Bounds from concavity in the Hubbard model on a chain with hexagons and four sites per cell at n = 1

Spin-½ electrons move on an infinite one-dimensional lattice with sites A, B, C and D in each cell. Each cell's bonds, with the far end's cell offset in brackets, are of four types:
  α: A–C, B–A(1)
  β: A–D
  γ: B–C
  δ: D–D(1)
Coordination numbers are 3 for A and D, and 2 for B and C.

  H = −Σ_bonds t T_ij + Σ_sites (U/2) q_i²,

with T_ij = Σ_σ (c†_iσ c_jσ + h.c.) and q_i = n_i − 1. Here t = 1 and U = 3. There is n = 1 electron per site, and e is the ground-state energy per site. What do energy bounds at other values of U prove about w = ⟨∂H/∂U⟩ per site, in any ground state at U = 3?

Bounds on e and w are rounded outwards (lower ones down, upper ones up). Gaps come from the printed numbers.

Here w = 0.125⟨q_i² on A⟩ + 0.25⟨q_i² on B and C⟩ + 0.125⟨q_i² on D⟩, averaged over equivalent terms. The ground state at U = 3 is a trial state at any other U, so e(U) ≤ e(3) + (U − 3)w. A lower bound at a larger U therefore limits w from below, and one at a smaller U from above.

Lower bounds come from Anderson's argument. In a symmetry-averaged state equivalent terms have equal means, so one cell of H has the same mean as any cluster operator h with the same total coefficient for each type of term. That mean is at least the lowest level of h over all particle numbers, or the sum of these if several clusters share h. The equivalent sites are B ~ C. The coefficients are optimized on the sites A0 B0 C0 D0 (I) and D0 A1 D1 D2 (II), and then on B0 A1 B1 C1 D1 A2 C2 D2, there with T_ij and S_i·S_j allowed on further pairs (S_i the spin at i), in 5 s a point. Sites are named by position, so B1 is site B of cell 1. Upper bounds are from matrix-product states of bond dimension up to 56. The gap between the two is given relative to the energy that the upper bound gains over uncorrelated sites, filled at random so as to minimize just the on-site terms. These have energy 0.

At U = 3, with sites numbered from 1 as listed, the coefficients on four sites round to
  h on I = −2 T_13 − 0.5 T_14 − T_23 + 1.5 q_1² + 0.32 q_2² + 2.68 q_3² + 0.05 q_4².
  h on II = −0.5 T_23 − (T_13 + T_34)/2 + 1.45 q_3².
With 0, 1, 2, … electrons the lowest levels are about 4.55, 0.19, −2.53, −2.92, −3.128, −2.92, −2.53, 0.19, 4.55 on I; 1.45, −0.40, −1.153, −1.153, −1.153, −1.153, −1.153, −0.40, 1.45 on II. The proved minima give e ≥ [−3.1285 − 1.1527]/4 ≥ −1.071.

At U = 6, the coefficients on four sites round to
  h on I = −2 T_13 − 0.57 T_14 − T_23 + 3.04 q_1² + 0.57 q_2² + 5.43 q_3² − 0.04 q_4².
  h on II = −0.43 T_23 − (T_13 + T_34)/2 − 0.04 q_2² + 0.38(q_1² + q_4²)/2 + 2.66 q_3².
The levels are about 9.00, 2.30, −1.39, −1.98, −2.086, −1.98, −1.39, 2.30, 9.00 on I; 3.00, 0.09, −0.59, −0.719, −0.720, −0.719, −0.59, 0.09, 3.00 on II. The proved minima give e ≥ [−2.0861 − 0.7201]/4 ≥ −0.702.

The table's other lower bounds, including all those on 8 sites, come from separate certificates that are not shown. Unless stated otherwise, what follows uses the better lower bound in each row.
U | lower bound, 4 sites | lower bound, 8 sites | upper bound | gap
0 | −1.683 | −1.608 | – | –
0.75 | −1.505 | −1.428 | – | –
1.5 | −1.343 | −1.266 | −1.093 | 16%
2.25 | −1.199 | −1.120 | – | –
3 | −1.071 | −0.992 | −0.823 | 21%
4.5 | −0.861 | −0.785 | – | –
6 | −0.702 | −0.638 | −0.495 | 29%
9 | −0.493 | −0.457 | – | –
12 | −0.372 | −0.353 | – | –

The chords from U = 3 are:
  to 0: w ≤ (−0.823 + 1.608)/3 ≤ 0.262
  to 0.75: w ≤ (−0.823 + 1.428)/2.25 ≤ 0.269
  to 1.5: w ≤ (−0.823 + 1.266)/1.5 ≤ 0.296
  to 2.25: w ≤ (−0.823 + 1.120)/0.75 ≤ 0.396
  to 4.5: w ≥ (−0.785 + 0.823)/1.5 ≥ 0.025
  to 6: w ≥ (−0.638 + 0.823)/3 ≥ 0.061
  to 9: w ≥ (−0.457 + 0.823)/6 ≥ 0.061
  to 12: w ≥ (−0.353 + 0.823)/9 ≥ 0.052
So 0.061 ≤ w ≤ 0.262, from U = 6 and 0. The trial state has 0.155 (uncertified). With four sites the range is 0.055 to 0.287. The short chord to 4.5 is not the best, and over so small a step the gap 0.169 amounts to 0.11 in w.

At U = 1.5 the best chords go to 4.5 and 0: w ≥ (−0.785 + 1.093)/3 ≥ 0.102 and w ≤ (−1.093 + 1.608)/1.5 ≤ 0.344, against 0.204 in the trial state.
At U = 6 the best chords go to 12 and 3: w ≥ (−0.353 + 0.495)/6 ≥ 0.023 and w ≤ (−0.495 + 0.992)/3 ≤ 0.166, against 0.071 in the trial state.
These two ranges overlap, so they do not prove that w changes at all. Concavity also fills in the table: e(3.75) is at least the average of −0.992 and −0.785, so at least −0.889, and at most −0.823 + 0.75 × (0.262) ≤ −0.626.